Using the spin of an open shell in a 2-RDM bound: 7 electrons in 6 orbitals of the radical C[C](O)O with its C2–O4 bond stretched to 1.80 Å

The radical C₂H₅O₂ (SMILES C[C](O)O, with its heavy atoms numbered from the left), with its C2–O4 bond stretched from 1.39 to 1.80 Å. Bond lengths in Å: C1–C2 1.49. We keep 7 electrons in 6 atom-centred combinations of ROHF/6-31G orbitals of the doublet, and freeze the other 26. They are 1 = sp(C1→C2), 2 = sp(C2→C1), 3 = sp(O4), 4 = sp(C2→O4), 5 = sp(O4→C2), 6 = sp(C2).

H = Σ h_pq E_pq + ½ Σ (pq|rs)(E_pq E_rs − δ_qr E_ps), where E_pq = a_p†a_q + b_p†b_q, and a and b annihilate up and down electrons. Our bounds are for this finite model, defined by these rounded integrals, with h_pq = h_qp, (pq|rs) = (qp|rs) = (rs|pq) and all others zero. Repulsion integrals under 5 were replaced by their mean field. All energies are in millihartree.
h11 = −2206, h22 = −2884, h33 = −3477, h44 = −2914, h55 = −3345, h66 = −2540, h12 = −496, h13 = −20, h14 = −28, h15 = −26, h16 = −11, h23 = 25, h24 = −167, h25 = 8, h26 = −25, h34 = −61, h35 = −296, h36 = −1, h45 = −210, h46 = −87, h56 = −2
(11|11) = 778, (11|22) = 500, (11|33) = 186, (11|44) = 358, (11|55) = 219, (11|66) = 345, (22|22) = 838, (22|33) = 246, (22|44) = 617, (22|55) = 303, (22|66) = 572, (33|33) = 885, (33|44) = 319, (33|55) = 709, (33|66) = 255, (44|44) = 711, (44|55) = 404, (44|66) = 544, (55|55) = 859, (55|66) = 301, (66|66) = 594
(12|12) = 13, (14|14) = 5, (24|24) = 64, (26|26) = 62, (35|35) = 86, (45|45) = 11, (46|46) = 44
(11|12) = 11, (11|14) = −29, (11|16) = −25, (11|25) = 5, (11|34) = −12, (11|35) = 13, (11|45) = −6, (11|46) = −15, (22|12) = 25, (22|23) = 7, (22|25) = 6, (22|26) = −8, (22|34) = −25, (22|35) = 26, (22|45) = −14, (22|46) = −19, (33|14) = 11, (33|16) = 5, (33|24) = 15, (33|25) = −15, (33|26) = −12, (33|34) = 17, (33|35) = −10, (33|45) = −15, (33|46) = 9, (33|56) = −5, (44|14) = 19, (44|16) = 10, (44|24) = 30, (44|26) = −18, (44|34) = −22, (44|35) = 44, (44|45) = 8, (44|46) = 19, (55|14) = 13, (55|16) = 5, (55|24) = 28, (55|25) = −16, (55|26) = −14, (55|34) = 7, (55|35) = 62, (55|46) = 14, (55|56) = −6, (66|14) = 11, (66|16) = 13, (66|24) = −13, (66|26) = 27, (66|34) = −18, (66|35) = 26, (66|45) = −7, (66|46) = 22, (66|56) = 6
(14|46) = 5, (16|46) = 5, (23|24) = −6, (24|25) = −7, (24|26) = −16, (24|45) = 7, (26|46) = 11, (34|35) = −8, (35|45) = 8

How cheaply can we narrow the window on the energy E of the lowest doublet, and how much comes from its spin alone? The variational 2-RDM (two-electron reduced density matrix) lower bound, or bootstrap, is a semidefinite program. Its unknowns are the one- and two-body moments (expectation values), and it minimizes ⟨H⟩ under conditions that the true state meets. The moments that it finds, the minimizer, need not be those of any state. They can be taken real, and averaged over spin rotations. For an open shell, averaging over rotations makes the program smaller but the bound weaker. We start with the sum rules ⟨N⟩ = 7, ⟨E_pq N⟩ = 7⟨E_pq⟩ and ⟨S²⟩ = ¾, and with ⟨O†O⟩ ≥ 0 for every O that removes two electrons (the P condition), adds two (Q) or moves one (G). Our plan from the start is to take the state with Sz = S in place of the average over rotations. In the first step we compare that with some cheap conditions, and then we set a target for the gap. At each later step we try further conditions, going on to larger ones, up to a limit, if none gains much. We shortlist them by their results, and from that list keep the cheapest that meets the target, or else the cheapest that gains at least half as much as the best.

For orbital 1, say, α1 = a1†a1, β1 = b1†b1, α1′ = 1 − α1, n1 = E11, q1 = n1 − 1, S1 is its spin, and s1 projects on single occupation. A configuration lists the number of electrons in each orbital. The upper bound comes from a trial state, here the lowest doublet eigenvector, at −13757.723. Its main configurations, with their weights rounded down, are 112111 32.4%, 112021 18.7%, 022111 12.0%, 202111 11.4%, 022021 8.3%, 202021 5.5%. Numbers are computed in floating point unless they are called proved. Proved bounds are rounded outwards. Unproved energies and gains can be off by 1 in their last digit, as we round them so that they add up. Working uses the printed numbers, an expectation value given without working uses the unrounded moments, and a 0 may be a small number rounded.

Step 1. P, Q and G give −13764.511, which leaves a gap of 6.788. We show a few of the moments, rounded, in units of 10⁻⁴. We mostly pick ones that differ a lot from the trial state's, or that a test below depends on.
moment | meaning | trial state | minimizer
S1·S6 | spin correlation of sp(C1→C2) and sp(C2) | −214 | −471
S2·S6 | spin correlation of sp(C2→C1) and sp(C2) | 197 | 413
S4·S5 | spin correlation of sp(C2→O4) and sp(O4→C2) | −4242 | −4287
S4·S6 | spin correlation of sp(C2→O4) and sp(C2) | 183 | 409
S5·S6 | spin correlation of sp(O4→C2) and sp(C2) | −185 | −311
E42 | an electron from sp(C2→C1) to sp(C2→O4) | 762 | 769
E42² | a pair from sp(C2→C1) to sp(C2→O4) | −67 | −232
Against the trial state, the minimizer changes the terms of H that move no electrons by −8.95. Among the others, it saves most on moving a pair from sp(C2→C1) to sp(C2→O4) (−1.06), then an electron from sp(C2→C1) to sp(C2→O4) (−0.74), then an electron from sp(O4) to sp(O4→C2) (−0.62).

In this step we search separately for inequalities that involve the total spin, and reserve up to two numbered tests for them, even if other kinds of test promise more. To find the other numbered tests, we scan thousands of simple inequalities and equations at the minimizer, and pick a few that it breaks, favouring short ones with a large estimated gain. For contrast, we sometimes add one that it meets.

(1) While sp(C2) holds one electron, the other orbitals have spin 0 or 1, to make ½ in all. Then S6·S = ½(S² + S6² − (S − S6)²) is ¾ or −¼. So S6·S ≤ ¾ s6.
⟨S6·S⟩ = ⟨¾ s6 + S1·S6 + S2·S6 + S3·S6 + S4·S6 + S5·S6⟩ = ¾(9501) + (−471) + 413 + (−4) + 409 + (−311) ≈ 7162
⟨¾ s6 − S6·S⟩ = ¾(9501) − 7162 ≈ −36, which is impossible. The trial state gives 19.9. Mixing in 36/55.9 ≈ 64% of the trial state would repair it, so alone it can close at most that much of the gap.

(2) An odd number of electrons in sp(C2→O4), sp(O4→C2) and sp(C2) leaves a net spin. With Y = q4 + q5 + q6 and T = S4 + S5 − S6, Y + 2Tz is odd, so its square is at least 1, and averaging over rotations gives 3Y² + 4T² ≥ 3.
⟨Y²⟩ = ⟨3 − s4 − s5 − s6 + 2 q4q5 + 2 q4q6 + 2 q5q6⟩ = 30000 − 5857 − 5994 − 9501 + 2(−3825) + 2(−207) + 2(−171) = 242
⟨T²⟩ = ⟨¾ s4 + ¾ s5 + ¾ s6 + 2 S4·S5 − 2 S4·S6 − 2 S5·S6⟩ = ¾(5857) + ¾(5994) + ¾(9501) + 2(−4287) − 2(409) − 2(−311) = 7244
⟨3Y² + 4T² − 3⟩ = 3(242) + 4(7244) − 30000 = −298, which is impossible. The trial state gives 808. So alone it can close at most 298/1106 ≈ 27% of the gap.

Erdahl's T1 condition is ⟨O†O + OO†⟩ ≥ 0 for any sum O of products of three annihilators. The three-body terms cancel. T2 is like T1, but for products of a creator followed by two annihilators. Braces limit O to some orbitals. Three sets in braces give the orbitals for each of O's three factors. Doublet or quartet limits O to that spin. We can ask that a few orbitals have a positive reduced density matrix, with only the electron numbers and spins that the other orbitals can complete. Its higher moments are new unknowns, shared with any other condition on those orbitals.
A condition's cost is its number of Lagrange multipliers: one for an equation or inequality, and r(r + 1)/2 for each spin block with r rows, which makes 2034 for P, Q and G. Its least eigenvalue is that of its matrix at the current minimizer, in the moments' units, with a row for each distinct product of operators. Its gain is the rise in the bound when we add it and solve again. A density matrix has a row for each allowed state. Higher moments are chosen to make the least eigenvalue as large as possible, even where kept conditions share them.
Instead of averaging over rotations, we can take the member |ψ⟩ of the multiplet with Sz = S. Its up and down moments are then separate unknowns, the sum rules say that N↑ − 4, N↓ − 3 and S₊ = Σ a_p†b_p annihilate it, and each block has one change in Sz instead of one spin.
To search for good orbitals for a type of condition, we estimate the gains of many choices, solve with up to three of the most promising, and list the best. Other candidates may just take the orbitals of a numbered test. In all we solve with 13 conditions, and list 9.
condition | cost | least eigenvalue | gain
(2) alone | 1 | – | 0.043
(1) alone | 1 | – | 0.186
(1) for every choice of orbitals | 6 | – | 0.186
density matrix of {4,5,6} | 104 | −12 | 0.967
quartet T1 | 210 | −25 | 0.572
T1 on {1,2,4,6} | 220 | −44 | 1.292
quartet T2 on {1,2,3,5,6}†{1,4,5}{2,4,5} | 465 | −32 | 1.198
T2 on {1,2,4,5}†{1,2,6}{1,2,6} | 744 | −31 | 1.142
P, Q and G for Sz = S | 5772 | – | 4.612
Taking Sz = S gains most in this table, but we put a low cap on the others' cost. Adding all of T1 instead would gain 5.762 at a cost of 2695. As planned, we take Sz = S from now on, and the gap falls to 2.176. We set a target of 0.3.

Step 2. The unit is now 10⁻⁵.
moment | meaning | trial state | minimizer
α4 − β4 | spin density of sp(C2→O4) | 3920 | 4852
α5 − β5 | spin density of sp(O4→C2) | −303 | −862
S1·S5 | spin correlation of sp(C1→C2) and sp(O4→C2) | 343 | 849
S2·S4 | spin correlation of sp(C2→C1) and sp(C2→O4) | 579 | 1121
E42² | a pair from sp(C2→C1) to sp(C2→O4) | −670 | −1514

The negative eigenvalues of the whole T1 matrix, over spin orbitals, add up to −4980 in those units, with most weight on products of the orbitals 124 (8%), 126 (7%), 125 (5%) and 245 (5%). Those of T2 add up to −24860, led by 4†12 (3%), 5†12 (3%), 2†12 (3%) and 1†12 (3%).

(3) X = β4 + β5 − β3′ takes integer values, so X(X − 1) ≥ 0.
⟨½X(X − 1)⟩ = ⟨β3′ − β3′β4 − β3′β5 + β4β5⟩ = 447 − 218 − 392 + 180 = 17, so it holds. The trial state gives 79.

(4) In a doublet, the spins of sp(C1→C2) and sp(C2→C1) are correlated equally along every axis, since 3 S1z S2z − S1·S2 has spin 2, which can't couple ½ to ½.
⟨3 S1z S2z − S1·S2⟩ = ⟨½ α1α2 − ½ β1α2 − ½ α1β2 + a1†b2†b1a2 + ½ β1β2⟩ = ½(1447) − ½(30756) − ½(27953) + 28325 + ½(546) = −33, which is impossible.

T2′ extends T2 by letting each of its two squares add its own single annihilators, on any of the same orbitals, to O. Spin-resolved P, Q and G count only the part of O|ψ⟩ whose spin equals its Sz = M ≥ 0. With O′ = [S₊, O] and O″ = [S₊, O′], its squared norm is ⟨O†O⟩ − ⟨O′†O′⟩/(2M + 2) + ⟨O″†O″⟩/(2(2M + 2)(2M + 3)). The quadrupole sum rules say that all two-body operators of spin 2 have zero expectation in a doublet.
We solve with 14 conditions, and list 10.
condition | cost | least eigenvalue | gain
(3) for every choice of orbitals | 20 | – | 0.000
density matrix of {1,2} | 26 | – | 0.000
T1 on {1,2,6} | 92 | −53 | 0.042
T2 on {1,2} | 116 | 41 | 0.000
quadrupole sum rules | 120 | – | 0.190
T2′ on {6}†{1}{2,6} | 162 | −10 | 0.002
T2 on {1,2,6}†{1}{2,6} | 384 | −83 | 0.128
spin-resolved P | 786 | −80 | 0.067
spin-resolved Q | 786 | −68 | 0.063
spin-resolved G | 3294 | −192 | 0.434
We keep spin-resolved G, and the gap falls to 1.742.

Step 3. The unit is now 10⁻⁴.
moment | meaning | trial state | minimizer
α4 − β4 | spin density of sp(C2→O4) | 392 | 443
α6 − β6 | spin density of sp(C2) | 9520 | 9490
S1·S5 | spin correlation of sp(C1→C2) and sp(O4→C2) | 34 | 98
S2·S4 | spin correlation of sp(C2→C1) and sp(C2→O4) | 58 | 118
E42² | a pair from sp(C2→C1) to sp(C2→O4) | −67 | −141

The negative eigenvalues of T1 add up to −341, led by 124 (7%), 126 (7%), 125 (6%) and 112 (5%). Those of T2 add up to −1673, led by 5†12 (3%), 4†12 (3%), 2†12 (3%) and 1†12 (3%).

We solve with 19 conditions, and list 12.
condition | cost | least eigenvalue | gain
T1 on {1,2,4} | 92 | −2.1 | 0.012
T2 on {1,2} | 116 | 6.0 | 0.000
quadrupole sum rules | 120 | – | 0.126
density matrix of {1,2,4} | 218 | – | 0.247
T2 on {2,4,5,6}†{1,2}{1,2} | 440 | −3.3 | 0.013
T2′ on {2,4,6}†{1,2}{1,2} | 564 | −0.89 | 0.002
T1 on {1,2,4,6} | 620 | −11 | 0.313
spin-resolved Q | 786 | −1.8 | 0.029
spin-resolved P | 786 | −2.8 | 0.034
T2 on {4,5,6}†{1,2}{1,2,6} | 1212 | −8.8 | 0.085
T1 on {1,2,4,5,6} | 2660 | −20 | 0.987
T2′ on {2,4,5,6}†{1,2,4}{1,2,4} | 3578 | −9.9 | 0.184
We keep T1 on {1,2,4,5,6}, and the gap falls to 0.755.

Step 4.
moment | meaning | trial state | minimizer
α4 − β4 | spin density of sp(C2→O4) | 392 | 405
α6 − β6 | spin density of sp(C2) | 9520 | 9510
S1·S4 | spin correlation of sp(C1→C2) and sp(C2→O4) | −75 | −106
S1·S5 | spin correlation of sp(C1→C2) and sp(O4→C2) | 34 | 66
E42² | a pair from sp(C2→C1) to sp(C2→O4) | −67 | −98
Against the trial state, the minimizer changes the terms of H that move no electrons by −0.88. Among the others, it saves most on moving a pair from sp(C2→C1) to sp(C2→O4) (−0.20), then an electron from sp(O4) to sp(O4→C2) (−0.17), then a pair from sp(O4) to sp(O4→C2) (−0.12).

The negative eigenvalues of T1 add up to −100, led by 125 (9%), 126 (8%), 455 (6%) and 112 (5%). Those of T2 add up to −515, led by 1†12 (4%), 4†12 (4%), 2†12 (3%) and 5†12 (3%).

(5) In a doublet, the spins of sp(C1→C2) and sp(C2→O4) are correlated equally along every axis, since S1·S4 − 3 S1z S4z has spin 2, which can't couple ½ to ½.
⟨S1·S4 − 3 S1z S4z⟩ = ⟨−½ α1α4 + ½ β1α4 + ½ α1β4 − a1†b4†b1a4 − ½ β1β4⟩ = −½(1853) + ½(1985) + ½(1723) − 75 − ½(1730) = −12.5, which is impossible.

We solve with 12 conditions, and list 9.
condition | cost | least eigenvalue | gain
quadrupole sum rules | 120 | – | 0.073
density matrix of {1,2,4} | 218 | – | 0.014
T1 on {1,2,3,4} | 620 | −1.8 | 0.020
T1 on {1,2,4,6} | 620 | 0.43 | 0.000
spin-resolved Q | 786 | −0.93 | 0.016
spin-resolved P | 786 | −0.67 | 0.009
T2 on {1,2,3} | 1422 | 6.8 | 0.000
all of T1 | 8610 | −8.5 | 0.570
T2′ on {1,2,4,5}†{1,2,5}{1,2,4,5} | 9156 | −2.6 | 0.040
The last addition has cut the gain of the density matrix of {1,2,4} from 0.247 to 0.014. We keep all of T1, and the gap falls to 0.185.

That meets the target. All three spin-resolved conditions and the quadrupole sum rules, in place of our additions, would leave 1.566. Leaving out each addition in turn would lose 0.014, 0.000 and 0.570. So spin-resolved G, the costliest that the target can spare, could now be dropped, which would save 3294 and leave a gap of 0.199. For comparison, P, Q and G for Sz = S would leave 0.199 with all of T1 at a cost of 8610, or 0.006 with all of T2′ at a cost of 109632.

For the conditions that we kept, the Lagrange multipliers write H as a constant plus terms with nonnegative expectation values (a sum-of-squares certificate, too long to print). Rounding them and the trial state, checking in exact arithmetic and rounding the result outwards proves −13757.908 ≤ E ≤ −13757.723.
Evaluating the certificate in the trial state shows where the remaining gap is, rounded so as to add up: 0.003 in P, 0.023 in Q, 0.010 in G, 0.074 in spin-resolved G and 0.075 in all of T1. The other condition has under 0.001.